Density-matrix conditions for a C₉H₉ cation with one pentagon in the Hubbard model

The neutral parent is C₉H₉, with the SMILES [CH2]C(C=C)=C1C=CC=C1. Its nine carbons, numbered in that order, have one π orbital each, and the nine bonds are 1–2–3–4, 5–6–7–8–9, 2–5 and 5–9. The Hamiltonian is H = −t Σ hᵢⱼ + U Σ nᵢ↑nᵢ↓, where hᵢⱼ = Σσ (c†ᵢσ cⱼσ + h.c.) hops along a bond. Here t = 1 and U = 3, so energies are in units of t.

We bound E₀, the lowest energy of this finite lattice model with eight π electrons and any spin, by minimizing ⟨H⟩ under conditions that every two-electron density matrix obeys. The dual solutions are verified in interval arithmetic.

Bounds are rounded outwards (lower ones down, upper ones up). Gaps, gains and their percentages come from the printed numbers.

The Hückel levels are −2.230, −1.618, −0.815, −0.618, −0.392, 0.618, 1.333, 1.618 and 2.105, so eight free electrons close a shell below a gap of 0.226. The best determinant found, with Sᶻ = 1, gives E₀ ≤ −5.800 and a Lanczos vector of spin 1 over 15,876 determinants gives E₀ ≤ −6.717, a correlation energy of 0.917.

Averaged over spin rotations and the symmetry (6↔9, 7↔8), the one- and two-electron density matrices have 990 distinct entries, which fix ⟨H⟩ and are tied by ⟨Σnᵢ⟩ = 8 and ⟨c†c(Σnᵢ − 8)⟩ = 0. Condition D asks for ⟨A†A⟩ ≥ 0 for every combination A of products cc, which gives blocks of 45 singlet and 36 triplet pairs. Alone, it lets all 28 electron pairs take the ground state of two electrons with the one-body terms divided by 7. That energy is at least −0.5690 for a singlet and −0.5498 for a triplet, so E₀ ≥ 28×(−0.5690) = −15.9320. This puts 6.71 electrons in one orbital.

Q does the same for c†c†, and G for c†c less a constant, with 81 charge and 81 spin operators. T1 and T2 ask for ⟨A†A + AA†⟩ ≥ 0 with A made of ccc or of c†cc, in which three-electron terms cancel. Here their terms lie on at most two atoms or on one of the 11 connected triples. Symmetry splits the blocks further.

conditions | largest block | seconds | E₀ ≥ | gap/correlation energy
DQ | 31 | 0.9 | −8.391 | 183%
DG | 53 | 2.5 | −7.237 | 57%
DQG | 53 | 2.7 | −7.144 | 47%
DQG + T1 | 61 | 3.4 | −7.055 | 37%
DQG + T2 terms within a bond | 53 | 2.9 | −7.144 | 47%
DQG + T2 terms on any two atoms | 145 | 4.9 | −7.062 | 38%
DQG + T1 + T2 | 190 | 9.3 | −6.934 | 24%

The optima found violate the missing conditions by these lowest eigenvalues, for A with a unit vector of coefficients over distinct products of spin orbitals.

optimum | Q (singlet, triplet) | G (charge, spin) | T1 (spin ½, 3/2) | T2 (spin ½, 3/2)
D | −2.8, −2.8 | −6.7, −20 | −2.4, −1.8 | −12, −12
DQ | imposed | −0.32, −0.31 | −0.075, −0.044 | −0.38, −0.33
DG | −0.11, ≥ 0 | imposed | −0.071, −0.0049 | −0.080, −0.023
DQG | imposed | imposed | −0.020, −0.0065 | −0.029, −0.025
DQG + T1 | imposed | imposed | imposed | −0.020, −0.023

A most violated T2 operator at the DQG optimum has 16%, 62% and 22% of its weight on one, two and three atoms. Of the 0.210 that T1 and T2 gain together, T1 alone brings 42% and T2 within bonds 0%. Taking one block out of DQG lowers its unrounded bound by 0.260 for G's spin block, 0.234 for D's singlets, 0.093 for Q's singlets, 0.057 for G's charge block and 0.013 for D's triplets, and by under 0.001 for Q's triplets. Some of the uncertified optimal moments compare with the symmetry-averaged trial state's as follows.

moment | DQ | DQG | all five | trial state
⟨n₁⟩ | 0.843 | 0.870 | 0.863 | 0.897
⟨n₂⟩ | 0.875 | 0.872 | 0.868 | 0.890
⟨n₃⟩ | 0.935 | 0.932 | 0.945 | 0.970
⟨n₄⟩ | 0.917 | 0.920 | 0.928 | 0.956
⟨n₅⟩ | 0.870 | 0.875 | 0.864 | 0.873
⟨n₁↑n₁↓⟩ | 0.015 | 0.035 | 0.042 | 0.056
⟨n₂↑n₂↓⟩ | 0.039 | 0.093 | 0.109 | 0.120
⟨n₃↑n₃↓⟩ | 0.054 | 0.097 | 0.112 | 0.119
⟨n₄↑n₄↓⟩ | 0.042 | 0.067 | 0.078 | 0.089
⟨n₅↑n₅↓⟩ | 0.031 | 0.080 | 0.096 | 0.117
⟨h₁₂⟩ | 1.236 | 1.119 | 1.131 | 1.166
⟨h₂₃⟩ | 0.764 | 0.848 | 0.819 | 0.750
⟨h₂₅⟩ | 0.877 | 0.903 | 0.961 | 0.949
⟨h₃₄⟩ | 1.564 | 1.393 | 1.436 | 1.490
⟨h₅₆⟩ | 0.854 | 0.877 | 0.886 | 0.906
⟨S₁·S₂⟩ | −0.607 | −0.297 | −0.276 | −0.289
⟨S₂·S₃⟩ | −0.231 | −0.156 | −0.124 | −0.103
⟨S₂·S₅⟩ | −0.288 | −0.154 | −0.160 | −0.147
⟨S₃·S₄⟩ | −0.885 | −0.451 | −0.460 | −0.496
natural occupation 3 | 1.812 | 1.665 | 1.718 | 1.787
natural occupation 4 | 1.250 | 1.149 | 1.152 | 1.000
natural occupation 5 | 0.750 | 0.871 | 0.827 | 0.980
natural occupation 6 | 0.099 | 0.210 | 0.198 | 0.201

As U varies, the first three rungs give these lower bounds.

U | best determinant | trial spin | E₀ ≤ | DQ | DG | DQG | last gap/correlation energy
−4 | −19.788 | 0 | −20.923 | −112.938 | −21.293 | −21.259 | 30%
1 | −8.714 | 0 | −8.882 | −9.329 | −8.978 | −8.940 | 35%
2 | −7.141 | 1 | −7.651 | −8.752 | −7.952 | −7.885 | 46%
4 | −4.901 | 1 | −5.999 | −8.139 | −6.734 | −6.615 | 56%
8 | −3.238 | 1 | −4.411 | −7.605 | −5.785 | −5.547 | 97%
16 | −2.488 | 1 | −3.365 | −7.233 | −5.287 | −4.913 | 177%